Proving the ground-state spin of a seven-site cluster with 17 bonds as a site energy varies

The seven sites have one orbital each, and the 17 bonds are 1–2–…–7, 1–3, 1–5, 1–6, 1–7, 2–6, 2–7, 3–5, 3–7, 4–6, 4–7 and 5–7. The Hamiltonian is H = −t Σ hᵢⱼ + U Σ nᵢ↑nᵢ↓, where hᵢⱼ = Σσ (c†ᵢσ cⱼσ + h.c.) hops along a bond. Here t = −1 and U = 12, so energies are in units of |t|.

Let H(λ) be this Hamiltonian with the energy of sites 2 and 4 raised by λ. E(S) is the finite model's lowest energy with six electrons and total spin S. Which spin is lowest at each point of 0 ≤ λ ≤ 6?

Lower bounds are rounded down, intervals where the spin is proved are rounded inwards, and those that contain a crossing outwards. Percentages come from the printed intervals.

Values on a grid prove nothing in between, but each E is a minimum of functions linear in λ, and so is concave. It therefore lies above the chord through any two lower bounds, between their points, and below the straight line ⟨H(λ)⟩ of any one trial state, whose slope is that state's occupation of the shifted sites. The lower bounds below come from verified Cholesky factorizations (the numbers of multiplets are 490 for S = 0, 588 for S = 1 and 140 for S = 2; 1.3 s in all), and the lines from the lowest state at each point, rounded upwards.

λ | E(0) ≥ | line above E(0) | E(1) ≥ | line above E(1) | E(2) ≥ | line above E(2) | other spins ≥
0 | −4.7365 | −4.7364 + 1.7544λ | −4.9830 | −4.9829 + 1.728λ | −5.0418 | −5.0417 + 1.7574λ | −4.9228
1 | −3.0483 | −4.665 + 1.6168λ | −3.3193 | −4.9153 + 1.5962λ | −3.3280 | −4.9939 + 1.6661λ | −3.1623
1.12 | −2.8554 | −4.6456 + 1.5985λ | −3.1288 | −4.8974 + 1.5793λ | −3.1288 | −4.9805 + 1.6534λ | −2.9555
1.2 | −2.7280 | −4.6313 + 1.5862λ | −3.0029 | −4.8843 + 1.568λ | −2.9969 | −4.9705 + 1.6448λ | −2.8182
2 | −1.5093 | −4.4304 + 1.4607λ | −1.7939 | −4.7033 + 1.4548λ | −1.7176 | −4.8207 + 1.5517λ | −1.4725
4 | 0.9338 | −3.4864 + 1.1051λ | 0.8589 | −3.9885 + 1.2119λ | 1.1343 | −4.0746 + 1.3023λ | 1.6374
4.8 | 1.7992 | −3.2878 + 1.0599λ | 1.7983 | −3.6685 + 1.139λ | 2.1396 | −3.6805 + 1.2126λ | 2.7724
5 | 2.0101 | −3.2387 + 1.0498λ | 2.0245 | −3.5884 + 1.1226λ | 2.3800 | −3.5777 + 1.1916λ | 3.0468
6 | 3.0368 | −2.9909 + 1.0047λ | 3.1091 | −3.1817 + 1.0485λ | 3.5221 | −3.0467 + 1.0949λ | 4.3689

The lines above E(1) from λ = 2 and 4 meet at λ ≈ 2.94277, at a height of −0.4222. The nearest rival chord, under E(2), is at −0.3733 there and clears both ends too, so S = 1 on that whole interval. Between λ = 4 and 4.8, the chord under E(0) minus the line −3.9885 + 1.2119λ above E(1) goes from 0.0747 to −0.02942, which gives S = 1 from 4 up to 4.573. Between λ = 6 and 5, the chord under E(1) minus the line −2.9909 + 1.0047λ above E(0) goes from 0.0718 to −0.0081, which gives S = 0 from 6 down to 5.102. The points were chosen one at a time, each near the middle of a long stretch that was still open. Using every interval's chords and the lines from its two ends, they decide this much:

point added | proved | share of the range left open
0 and 6 | S = 2 on (0, 0.14); S = 0 on (5.8, 6) | 94%
4 | S = 2 on (0, 0.19); S = 1 on (3.64, 4.46); S = 0 on (5.41, 6) | 73%
2 | S = 2 on (0, 0.36); S = 1 on (1.64, 4.46); S = 0 on (5.41, 6) | 37%
1 | S = 2 on (0, 1.06); S = 1 on (1.52, 4.46); S = 0 on (5.41, 6) | 24%
5 | S = 2 on (0, 1.06); S = 1 on (1.52, 4.68); S = 0 on (4.88, 6) | 11%
1.2 | S = 2 on (0, 1.1); S = 1 on (1.14, 4.68); S = 0 on (4.88, 6) | 4.0%
4.8 | S = 2 on (0, 1.101); S = 1 on (1.134, 4.805); S = 0 on (4.82, 6) | 0.80%
1.12 | S = 2 on (0, 1.118); S = 1 on (1.124, 4.805); S = 0 on (4.82, 6) | 0.35%

The quintet and the triplet cross somewhere in 1.118 ≤ λ ≤ 1.124. At λ = 1.12 their lines' slopes are 1.6534 and 1.5793, so raising λ favours the triplet. The triplet and the singlet cross somewhere in 4.805 ≤ λ ≤ 4.820. At λ = 4.8 their lines' slopes are 1.139 and 1.0599, so raising λ favours the singlet.